Zero-point energy of ²⁷Al³²S⁺ from local energies

The ³Π state of ²⁷Al³²S⁺, not rotating and with electron spin ignored, is modelled in cm⁻¹ on the whole line by

H = −7.788 d²/dx² + V, V = 6080y² + 1600y³ + 300y⁴, y = 1 − e⁻ˣ < 1.

Here x = 2.6(r − 2.201) for a bond length r in Å, and the reduced mass 14.633 u gives the kinetic coefficient K = 7.788. V was fitted to B3LYP/def2-TZVPP energies from 1.96 to 2.67 Å (rms error 4 cm⁻¹ about its unrounded minimum) and made to keep a single well outside that range; the rounded numbers define H.

Enclose the lowest eigenvalue E₀, and test the spectroscopic formulas for ²⁷Al³²S⁺ against it. All claims are about this model, not about experiment.

Bounds, including any figure marked "at least", are rounded outwards (lower ones down, upper ones up). Slacks and percentages come from the printed numbers.

Expanding, V = 6080(x² − 0.7368x³ + 0.2379x⁴ + …). Perturbation theory then gives levels Y₀₀ + ωₑ(v + ½) − ωₑxₑ(v + ½)², with ωₑ = 2√(7.788·6080) = 435.20588, ωₑxₑ = 5.14863 and Dunham's constant Y₀₀ = −0.23006.

A Morse curve D(y − η)² has levels (2v + 1)√(KD)(1 − η) − K(v + ½)². With D = 3978 and η = −0.0106, V minus that curve is about −0.447 − 84.33y + 2102y² + 1600y³ + 300y⁴, which is at least −1.29 (lowest at y = 0.020). So

E₀ ≥ √(7.788·3978)·1.0106 − 7.788/4 − 1.29 ≥ 174.6.

For A = d/dx + W(y), H = K A†A + U with U = V − KW² + K(1 − y)dW/dy, so E₀ ≥ min U. A linear W repeats the Morse comparison. A term wy² in W would cancel the 1600y³ at w ≈ 3.69, and keeps U bounded below for |w| < √(300/7.788) = 6.21. Take

W = −0.368 + 27.874y + 3.673y²,
U ≈ 216.028 − 0.09919y − 7.121y² + 5.31y³ + 194.9y⁴.

U has minima 215.963 at y = −0.142 and 215.962 at y = 0.129, so E₀ ≥ 215.96. That removes 99.7% of the Morse bound's slack. It is still 0.13 under the best upper bound below, 216.089489. In an uncertified grid solution the discarded K⟨A†A⟩ accounts for 0.00025 cm⁻¹, and the rest is the mean of U above the bound.

From above, take φ = exp(−27.6x − 27.9e⁻ˣ). Integrating by parts, 55.8⟨yⁿ⁺¹⟩ = (0.6 − n)⟨yⁿ⟩ + n⟨yⁿ⁻¹⟩, so ⟨y⟩ = 0.01075, ⟨y²⟩ = 0.01784407, ⟨y³⟩ = −6.23×10⁻⁵ and ⟨y⁴⟩ = 0.0009620. The kinetic energy is 7.788·27.6/2, and

E₀ ≤ ⟨H⟩ ≈ 107.4744 + 108.4919 − 0.0997 + 0.2886, at most 216.156.

The local energy Hφ/φ ≈ 216.58 − 86.91y + 17.74y² + 1600y³ + 300y⁴ has variance σ² = 87.843. Also V ≥ 4040(y + 0.031)² − 12, which puts E₁ above 519.1. Temple's inequality, E₀ ≥ ⟨H⟩ − σ²/(E₁ − ⟨H⟩), then lowers ⟨H⟩ by 87.843/(519.1 − 216.156) ≈ 0.2900, to E₀ ≥ 215.865.

Now multiply φ by a polynomial F(y). Any positive ψ gives Barta's bound E₀ ≥ min Hψ/ψ, which is the factorization with W = −ψ′/ψ; a linear program chooses F for it. Temple's bound uses the F of lowest energy (Ritz's). Each slack is the distance below 216.089489, relative to the anharmonic shift |E₀ − ωₑ/2| = 1.51.

degree ≤ | Barta | slack | Temple | slack | Ritz (upper) | time
0 | −24753.3 | 1650000% | 215.865 | 15% | 216.156 | 300 ms
2 | −15003.6 | 1010000% | 215.89 | 13% | 216.152 | 400 ms
4 | −8189.2 | 557000% | 216.0873 | 0.14% | 216.08979 | 500 ms
6 | −3590.1 | 252000% | 216.089475 | 0.00093% | 216.089491 | 1.0 s
8 | −661.5 | 58100% | 216.089487 | 0.00013% | 216.089489 | 1.5 s

Barta's certificate for degree ≤ 6 is F = 1 + 3.942y + 6.464y² + 5.5509y³ + 2.62353y⁴ + 0.6469y⁵ + 0.06535y⁶. Its local energy dips to −3590.06 at y = −3.905, −3552.86 at y = −2.341, −3541.58 at y = −1.459 and −3577.28 at y = −0.756, while φ has an rms width of 0.13 in y. Sturm's theorem shows that neither F nor (H + 3590.1)(Fφ)/φ has a root with y ≤ 1.

No Barta bound in the table passes Temple's for φ alone. For ²⁷Al³²S⁺ the best enclosure is 216.089487 ≤ E₀ ≤ 216.089489 cm⁻¹. Hence ωₑ/2 = 217.60 is too high by at least 1.5, ωₑ/2 − ωₑxₑ/4 = 216.316 is too high by at least 0.22 and ωₑ/2 − ωₑxₑ/4 + Y₀₀ = 216.08572 is too low by at least 0.0037.

Gaps and ratios use the printed bounds unless stated. Intermediate decimals and uncertified values are each rounded from full precision. The final lower bound is the table's at degree 8, and the worked certificates are lower rungs.